Young-diagram inequalities for an SU(3) strip with four sites, one square and two pentagons per cell

For each n ∈ ℤ, the sites aₙ, bₙ, cₙ and dₙ have three states (colours), P swaps two sites, and

H = Σₙ [P(aₙ, bₙ) + 4 [P(aₙ, aₙ₊₁) + P(bₙ, bₙ₊₁) + P(cₙ, dₙ)] + P(bₙ, cₙ) + P(dₙ, aₙ₊₁)].

Bound the ground-state energy per cell, e, in exact rationals.

Bounds are rounded outwards (lower ones down, upper ones up), but values after ≈ are rounded to the nearest. The gap and percentages come from the printed bounds.

Averaged over n, let x = ⟨P(aₙ, bₙ)⟩, y = ⟨P(aₙ, aₙ₊₁) + P(bₙ, bₙ₊₁)⟩/2, z = ⟨P(bₙ, cₙ) + P(dₙ, aₙ₊₁)⟩/2 and u = ⟨P(cₙ, dₙ)⟩, so that e = x + 8y + 2z + 4u. A block here is two groups of sites, with one coupling inside each and one between them. The sum P(A) of all swaps in a group equals Σ(column − row) over the boxes of its Young diagram, which has at most three rows and is written by row lengths. The swaps across are P(A; B) = P(A ∪ B) − P(A) − P(B), and α⊗β → γ gives the diagrams of A, B and A ∪ B. A block's lowest level, averaged over its images under the lattice's symmetries, is a linear inequality on the means, and a linear program combines these.

Single bonds give x ≥ −1, y ≥ −1, z ≥ −1 and u ≥ −1, so e ≥ −1 − 8 − 2 − 4 = −15. Such blocks of three gain nothing in x, y, z and u alone.

Blocks of four sites:
- P(a₁, b₂; b₁, a₂) is least for [11]⊗[2] → [211], at −2 + 1 − 1 = −2, tied with [2]⊗[11] → [211] and [2]⊗[2] → [22], so x + y ≥ −1 (the last optimum had −2).
- P(a₁, d₁, a₃; a₂) is least for [21]⊗[1] → [211], at −2 − 0 = −2, so 2y + z ≥ −2 (was −3).
Then e = (x + y) + 3y + 2(2y + z) + 4u ≥ −1 − 3 − 4 − 4 = −12. An optimal point is x = 0, y = −1, z = 0, u = −1. Such blocks of five or six gain nothing in x, y, z and u alone.

All two-group blocks of up to six among nine consecutive sites (ordered a₁, b₁, c₁, d₁, a₂, …), with 20 unknowns, stay at −12.

From above, take products of antisymmetrized blocks. A swap is −1 inside one, and between blocks its mean is the chance of equal colours. Periods of 1, 2 and 3 cells were searched.
- Single sites, repeated every two cells: give colour 1 to a₁, c₁, b₂, colour 2 to b₁, d₁, c₂ and colour 3 to a₂, d₂. Then x = 0, y = 0, z = 0 and u = 0, so e ≤ 0.
- Pairs, repeated every three cells: antisymmetrize c₁d₁ in colours {1, 2}, a₂a₃ in colours {2, 3}, b₂b₃ in colours {1, 2}, c₂d₂ in colours {1, 3} and c₃d₃ in colours {2, 3}; give colour 1 to a₁ and colour 3 to b₁. Then x = (0 + 2×1/4)/3 = 1/6, y = (4×0 − 2×1)/6 = −1/3, z = (2×0 + 4×1/4)/6 = 1/6 and u = −1, so e ≤ −37/6 ≈ −6.1667.
- Up to three sites, repeated every three cells: antisymmetrize a₁a₂a₃ in a singlet, b₁b₂b₃ in a singlet, c₁d₁ in colours {1, 2}, c₂d₂ in colours {1, 2} and c₃d₃ in colours {1, 2}. Then x = 1/3, y = (−4×1 + 2×1/3)/6 = −5/9, z = 1/3 and u = −1, so e ≤ −67/9 ≈ −7.4444.

Numerically, weighted clusters of 9 sites certify e ≥ −11.583 (0.5 s for the best cluster tried), and a matrix-product state of bond dimension 32 certifies e ≤ −8.913 (4 s). The gap between the rational bounds −12 and −67/9 is 4.56, about 33% of the best upper bound's depth below the infinite-temperature energy of 5.

The matrix-product state has x = 0.149, y = −0.643, z = 0.021 and u = −0.991 (uncertified).

With coupling J on the y and u bonds, e = x + 2Jy + 2z + Ju. Other blocks then matter too:
- P(a₁, d₁, b₂, a₃; a₂) is least for [22]⊗[1] → [221], at −2 − 0 = −2, tied with [31]⊗[1] → [311], so x + 2y + z ≥ −2.

J | optimal x, y, z, u | e ≥
0 to 1 | −1, 0, −1, −1 | −3 − J
1 to 2 | 0, −1/2, −1, −1 | −2 − 2J
2 to 8 | 0, −1, 0, −1 | −3J